Rabi-coupled bosons on the honeycomb lattice at filling 1

Each site of the infinite honeycomb lattice holds any number of bosons a and b, with n = n_a + n_b. A site has 3 neighbours.
H = −Σ_⟨ij⟩ K_ij + Σ u_i, with K_ij = a_i†a_j + b_i†b_j + h.c. and u = 4n_a(n_a − 1) + 4n_b(n_b − 1) + 24n_a n_b − ½(a†b + b†a).
Bound e, the lowest energy per site at mean density ⟨n⟩ = 1.

Bounds and percentage ranges are rounded outwards (lower ends down, upper ends up). Gaps and other percentages come from the printed numbers.

Anderson's bound writes H as a sum of overlapping cluster Hamiltonians h, each at least its lowest level. Single bonds need no chemical potential here. Each h conserves N = Σ n, so small N can be diagonalized (levels at or near the minimum are rounded down, to certified floors). For the tail of large N, h is bounded by a sum of one-site floors, since ±K_ij ≤ n_i + n_j, and minimizing over the composition, with a†b + b†a ≤ n, gives u ≥ 4n² − (9/2)n.
A bond has h = −K₁₂ + (1/3)(u₁ + u₂). On |b, b⟩, |a, b⟩, |a, a⟩, |b², 0⟩, |ab, 0⟩, |a², 0⟩ (symmetrized) it is [0, −(1/6)√2, 0, −2, 0, 0; −(1/6)√2, 0, −(1/6)√2, 0, −2, 0; 0, −(1/6)√2, 0, 0, 0, −2; −2, 0, 0, 8/3, −(1/6)√2, 0; 0, −2, 0, −(1/6)√2, 8, −(1/6)√2; 0, 0, −2, 0, −(1/6)√2, 8/3]. For N = 0…2 the lowest levels are 0, −1.167, −1.2118. For whole n the floor is (4/3)n² − 2.5n ≥ 1.5n − 8/3 on each end, so h ≥ 1.5N − 16/3, which is at least −0.8334 from N = 3 on. So e ≥ 3/2 × (−1.2118) ≥ −1.818.

For the star of bonds around a site, let h be 0.66u − 1.73n at the centre, plus the mean of 0.34u − 0.09n − 1.5K over its 3 neighbours. For N = 0…8 the lowest levels are 0, −2.386, −2.876, −3.132, −3.1476, −2.79, −2.196, −1.345, −0.2. For whole n the floor is 2.64n² − 6.2n ≥ n − 4.56 on the centre and (34/75)n² − 1.04n ≥ n − 34/15 on each of 3 tips, so h ≥ N − 11.36, which is at least −2.36 from N = 9 on. The stars add up to H with u replaced by u − 1.82n, so e ≥ 1.82 − 3.1476 ≥ −1.328.

Trial states bound e from above. The best Gutzwiller product of one-site states that was found has probabilities P(0), P(1), … ≈ 0.143, 0.718, 0.134, 0.005, <0.001, … with |⟨a⟩| = 0.78 and |⟨b⟩| = 0.15. From its unrounded amplitudes, on-site energy 0.993 and hopping −1.873 give e ≤ −0.880. Products of clusters of 2 sites, holding 1/3 of the bonds, give −0.926. Those of 3 sites, holding 4/9 of the bonds, give −0.944.

In the table, a cluster's bonds first have equal weights within a class, each with its share of its ends. Then each u, n and bond gets its own weight. The chemical potential is optimized for every entry. Sectors up to the listed N are certified one by one, on symmetric states, which hold the lowest level by Perron–Frobenius. A double star is a bond and every bond that touches it. Gaps from the reweighted bounds to −0.944 are relative to T = 1.85, the size of the hopping energy in the cluster product.
clusters | sites | N ≤ | states in the largest sector | e ≥ (equal) | e ≥ (reweighted) | gap | seconds
bonds | 2 | 18 | 670 | −1.818 | −1.818 | 47% | 0.3
pairs of adjacent bonds | 3 | 6 | 246 | −1.519 | −1.488 | 29% | 0.2
stars | 4 | 8 | 1324 | −1.358 | −1.328 | 21% | 0.4
double stars | 6 | 13 | 361760 | −1.278 | −1.224 | 15% | 170
hexagons | 6 | 11 | 59908 | −1.293 | −1.293 | 19% | 6

Once averaged over the lattice's symmetries, a state has the same ⟨n⟩, ⟨u⟩ and ⟨K⟩ throughout each class, and reweighting exploits that. The optimum of the equally weighted double stars has these uncertified averages:
part | averages | its best share of the class's u or K
α: 2 sites of degree 3 | ⟨n⟩ = 1.00, ⟨u⟩ = 0.59 | 0.79
β: 4 sites of degree 1 | ⟨n⟩ = 1.00, ⟨u⟩ = 0.30 | 0.21
1 bond α–α | ⟨K⟩ = 0.98 | 0.36
4 bonds α–β | ⟨K⟩ = 1.22 | 0.64
After reweighting, ⟨u⟩ = 0.57 on sites and ⟨K⟩ = 1.19 on bonds. Leaving the weights of n, of u or of the bonds unoptimized gives −1.239, −1.266 or −1.259. With all weights free, also making equivalent sites agree on every P(n) up to n = 4 gives −1.223. At the reweighted optimum (−1.224) the 6-site cluster has N = 6, and P(n) ≈ 0.104, 0.794, 0.100, 0.002, <0.001, … on a site of degree 3, against 0.135, 0.735, 0.126, 0.004, <0.001, … in the cluster product. Thus −1.223 ≤ e ≤ −0.944, and the Gutzwiller bound is too high by 3.4% to 19% of T.

With the hopping scaled by s, using reweighted stars:
s | e ≥ | Gutzwiller e ≤
1/4 | −0.538 | −0.500
1/2 | −0.670 | −0.500
3/4 | −0.924 | −0.530
5/4 | −1.859 | −1.400
3/2 | −2.465 | −1.985
2 | −3.780 | −3.255
As e is concave in s, the true hopping energy at s = 1 is at least (−3.78 + 0.944)/1 = −2.836 and at most (−0.944 + 0.67)/0.5 = −0.548.